The two lowest P° levels of three bosons on a centre of charge 6, by Lehmann's method

Three identical spinless bosons of unit mass and charge −1 move around a fixed charge Z = 6. In the continuum and in atomic units, H = Σᵢ(pᵢ²/2 − 6/rᵢ) + Σᵢ<ⱼ 1/rᵢⱼ. The sector P° has L = 1 and odd parity, with multiplets at E₁ ≤ E₂ ≤ …. Enclose E₁ and E₂.

Bounds and ranges are rounded outwards (lower ends down, upper ends up), with c and η rounded up. Gaps and the last table's ranges come from the printed numbers.

For a large nuclear charge Z, first-order perturbation theory gives:
order as Z → ∞ | configuration | energy | at Z = 6
1 | 1s²2p | −(9/8)Z² + 1.1447Z | −33.63
2 | 1s²3p | −(19/18)Z² + 0.8517Z | −32.89
3 | 1s²4p | −(33/32)Z² + 0.7517Z | −32.61

Lehmann's method needs a proved count of the P° levels below some ρ. Bazley's inequality 1/r₁₂ ≥ P(P r₁₂ P)⁻¹P gives solvable Hamiltonians below H, where P projects on pairs from a set of hydrogenic and compact Slater-type orbitals. All omitted orbitals of each l are lowered to the first of them (marked ≥) and feel no repulsion, so the lowest state that uses one is infinitely degenerate, and caps every bound.
orbitals | states | cap (core + omitted orbitals) | E₁ ≥ | E₂ ≥ | E₃ ≥
no repulsion | – | – | −40.5 | −38 | −37.125
1s, 2p–4p | 21 | S + ≥5p at −33.961 | −35.369 | −34.177 | −33.961
1s, 2p–6p | 80 | S + ≥7p at −33.607 | −35.362 | −34.173 | −33.759
1s, 2p–6p + 2 compact | 144 | S + ≥7p at −33.066 | −34.803 | −33.628 | −33.218
1s, 2p–6p + 5 compact | 273 | S + ≥7p at −32.900 | −34.590 | −33.449 | −33.047
1s, 2p–6p + 14 compact | 1116 | S + ≥7p at −32.833 | −34.462 | −33.360 | −32.971
1s, 2p–7p + 25 compact | 4008 | S + ≥8p at −32.728 | −34.422 | −33.332 | −32.947

From above, 450 Gaussians exp(−Σ aᵢⱼ rᵢ·rⱼ) times one component of a vector u, with u linear in the rᵢ, projected on P°, give E₁ ≤ −34.369607 and E₂ ≤ −33.284538. E₁ and E₂ are at least 1.0 apart; E₂ and E₃ are at least 0.33 apart. So exactly two levels lie below ρ = −32.947.

If (H − x)(H − ρ)/(H + c) is negative on a j-dimensional trial space, with H + c > 0, at least j levels lie between x and ρ. For normalized Ritz vectors ψᵢ with values Uᵢ, the inverse is needed only on Rᵢ = (H − Uᵢ)ψᵢ, and only from above (Goerisch). Split H into kinetic and potential energy, T + V. In this sector H ≥ −34.422, so a dilation gives 0.83T + V ≥ −34.422/0.83. Hence H + c ≥ 0.17(T + 4) for c = 42.16 ≥ 0.17 × 4 + 34.422/0.83. Heat kernels then give a matrix η ≥ ⟨Rᵢ,(T + 4)⁻¹Rⱼ⟩. As (ρ + c)/0.17 ≤ 54.2, level i loses about 54.2ηᵢᵢ/(ρ − Uᵢ) while that is well below the spacings. Otherwise a higher vector's loss can drag down the levels beneath it. The proved bounds solve the whole 2×2 problem, in ball arithmetic.
10 Gaussians (0.4 s):
  U₁ = −34.250, ‖R₁‖² = 324, η₁₁ = 0.110, proved E₁ ≥ −41.20
  U₂ = −33.099, ‖R₂‖² = 395, η₂₂ = 0.215, proved E₂ ≥ −37.12
30 Gaussians (1.6 s):
  U₁ = −34.359, ‖R₁‖² = 111, η₁₁ = 0.00988, proved E₁ ≥ −34.798
  U₂ = −33.274, ‖R₂‖² = 140, η₂₂ = 0.00956, proved E₂ ≥ −34.54
80 Gaussians (4.8 s):
  U₁ = −34.3691, ‖R₁‖² = 33.7, loss ≈ 54.2 × 5.06×10⁻⁴/1.42 = 0.019, proved E₁ ≥ −34.3885
  U₂ = −33.2840, ‖R₂‖² = 35.4, loss ≈ 54.2 × 5.18×10⁻⁴/0.337 = 0.083, proved E₂ ≥ −33.3664
200 Gaussians (20 s):
  U₁ = −34.369594, ‖R₁‖² = 9.83, loss ≈ 54.2 × 1.84×10⁻⁵/1.42 = 7.0×10⁻⁴, proved E₁ ≥ −34.370293
  U₂ = −33.28452, ‖R₂‖² = 10.7, loss ≈ 54.2 × 1.85×10⁻⁵/0.338 = 0.0030, proved E₂ ≥ −33.28750
450 Gaussians (77 s):
  U₁ = −34.369607, ‖R₁‖² = 2.25, loss ≈ 54.2 × 3.85×10⁻⁶/1.42 = 1.5×10⁻⁴, proved E₁ ≥ −34.369755
  U₂ = −33.284538, ‖R₂‖² = 2.04, loss ≈ 54.2 × 4.12×10⁻⁶/0.338 = 6.6×10⁻⁴, proved E₂ ≥ −33.285200

Lower bounds with 450 Gaussians, and gaps relative to binding energies of about 1.96 and 0.878:
method | E₁ | E₂
comparison Hamiltonian | −34.422 (2.7%) | −33.332 (5.4%)
Lehmann without the weight 1/(H + c) | −39.40 (257%) | −35.88 (296%)
one vector, ρ = the next comparison level | −34.369800 (0.0098%) | −33.285200 (0.075%)
one vector, ρ = the bound just proved for the level above | −34.369793 (0.0095%) | −33.285200 (0.075%)
both vectors together | −34.369755 (0.0076%) | −33.285200 (0.075%)
For E₁, moving ρ from −33.332 to −32.947 by including the higher vector narrows the gap by a factor of 1.3.

The P° continuum starts at the lowest S level of two bosons, which a separate calculation puts in [−32.40626, −32.40624]. The best enclosures follow, with each binding energy also written as 8/ν². The last two columns are the trial states', and uncertified.
i | Eᵢ | Eᵢ − E₁ | binding | ν | ⟨Σrᵢ⟩ | repulsion
1 | [−34.369755, −34.369607] | 0 | [1.96334, 1.96352] | [2.018493, 2.018586] | 1.81 | 5.417
2 | [−33.285200, −33.284538] | [1.08440, 1.08522] | [0.87827, 0.87896] | [3.0168, 3.0181] | 3.70 | 4.324